A Peierls distortion of the spinless t–V model on the trimerized chain at n = 1/2

Spinless fermions move on an infinite one-dimensional lattice with sites A, B, C, D, E and F in each cell. Each cell's bonds, with the far end's cell offset in brackets, are of two types:
  α (in trimers): A–B, B–C, D–E, E–F, with t = 1, V = 2
  β (between trimers): C–D, F–A(1), with t = 0.3, V = 0.6
Each site has two bonds.

  H = Σ_bonds [−t T_ij + V q_i q_j],

with T_ij = c†_i c_j + h.c. and q_i = n_i − ½. There are n = 1/2 fermions per site, or 3 per cell, and e is the ground-state energy per site. A static distortion multiplies t by 1 + u on A–B and E–F, and by 1 − u on B–C and D–E, at an elastic cost Ku² per site, with |u| ≤ 1. For which K does the minimum of Φ = e(u) + Ku² provably lie at u ≠ 0, and where?

Bounds on e, Φ and |u| are rounded outwards (lower ones down, upper ones up), and the limits on K down. Gaps come from the printed numbers.

Lower bounds come from Anderson's argument. In a symmetry-averaged state equivalent terms have equal means, so one cell of H has the same mean as any cluster operator h with the same total coefficient for each type of term. That mean is at least the lowest level of h over all particle numbers. The equivalent sites are A ~ C ~ D ~ F and B ~ E. At u ≠ 0 only the symmetries that keep the distortion count, so some types split. The coefficients are optimized on the sites C0 D0 E0 F0 A1 B1, and then on A0 B0 C0 D0 E0 F0 A1 B1 C1 D1 E1 F1 A2, in 1 s a point. Sites are named by position, so B1 is site B of cell 1. Upper bounds are from matrix-product states of bond dimension up to 56. The gap between the two is given relative to the energy 0.7148 that the undistorted trial state gains over uncorrelated sites, filled at random. These have energy 0.

At u = 0, with sites numbered from 1 as listed, the coefficients on six sites round to
  h = −1.62 T_23 − 2.02 T_34 − 0.36 T_56 − 0.01 T_12 − 0.59 T_45 + 3.34 q_2 q_3 + 3.94 q_3 q_4 + 0.72 q_5 q_6 + 1.2 q_4 q_5.
With 0, 1, 2, … fermions the lowest levels are about 2.30, −3.35, −4.420, −4.425, −4.420, −3.35, 2.30. The proved minimum gives e ≥ −4.4253/6 ≥ −0.7376.

At u = 0.5, the coefficients on six sites round to
  h = −3 T_34 − T_23 − 0.3 T_12 − 0.3 T_45 + 4 q_3 q_4 + 4 q_2 q_3 + 0.6 q_1 q_2 + 0.6 q_4 q_5.
The levels are about 2.30, −4.13, −4.761, −4.761, −4.761, −4.13, 2.30. The proved minimum gives e ≥ −4.7606/6 ≥ −0.7935.

The table's other lower bounds, including all those on 13 sites, come from separate certificates that are not shown. Unless stated otherwise, what follows uses the better lower bound in each row.
u | lower bound, 6 sites | lower bound, 13 sites | upper bound | gap
0 | −0.7376 | −0.7185 | −0.7148 | 0.52%
0.1 | −0.7400 | −0.7222 | – | –
0.2 | −0.7471 | −0.7322 | −0.7312 | 0.14%
0.3 | −0.7587 | −0.7469 | −0.7464 | 0.070%
0.4 | −0.7743 | −0.7654 | −0.7651 | 0.042%
0.5 | −0.7935 | −0.7870 | −0.7868 | 0.028%
0.6 | −0.8158 | −0.8112 | −0.8111 | 0.014%
0.8 | −0.8686 | −0.8662 | −0.8661 | 0.014%
1 | −0.9298 | −0.9282 | – | –

The lattice distorts if some trial state has Φ below the lower bound at u = 0:
  u = 0.2: (−0.7185 + 0.7312)/0.2² proves it for K < 0.317
  u = 0.3: (−0.7185 + 0.7464)/0.3² proves it for K < 0.310
  u = 0.4: (−0.7185 + 0.7651)/0.4² proves it for K < 0.291
  u = 0.5: (−0.7185 + 0.7868)/0.5² proves it for K < 0.273
  u = 0.6: (−0.7185 + 0.8111)/0.6² proves it for K < 0.257
  u = 0.8: (−0.7185 + 0.8661)/0.8² proves it for K < 0.230
So u ≠ 0 for every K < 0.317. The bound from six sites would reach K < 0.204. If the trial energy at u = 0 were exact, the limit would be 0.410.

A symmetry reverses u, and e is concave in u since H is linear in it. So between grid points e lies above the chords of the lower bounds. At K = 0.25 the best trial state has Φ ≤ −0.7651 + 0.25 × 0.4² ≤ −0.7251.
range of u | slope of the chord | Φ is at least | verdict
0 to 0.1 | −0.037 | −0.7199 | excluded
0.1 to 0.2 | −0.1 | −0.7222 | excluded
0.2 to 0.3 | −0.147 | −0.7245 | excluded
0.3 to 0.4 | −0.185 | −0.7257 | possible
0.4 to 0.5 | −0.216 | −0.7257 | possible
0.5 to 0.6 | −0.242 | −0.7245 | excluded
0.6 to 0.8 | −0.275 | −0.7212 | excluded
0.8 to 1 | −0.31 | −0.7062 | excluded
Solving for the crossings, and rounding outwards, leaves 0.32 ≤ |u| ≤ 0.48.

At K = 0.17, u = 0.8 gives Φ ≤ −0.7573, which leaves 0.78 ≤ |u| ≤ 1. At K = 0.5, u = 0 gives Φ ≤ −0.7148, which leaves |u| ≤ 0.17. At K = 2, u = 0 gives Φ ≤ −0.7148, which leaves |u| ≤ 0.06.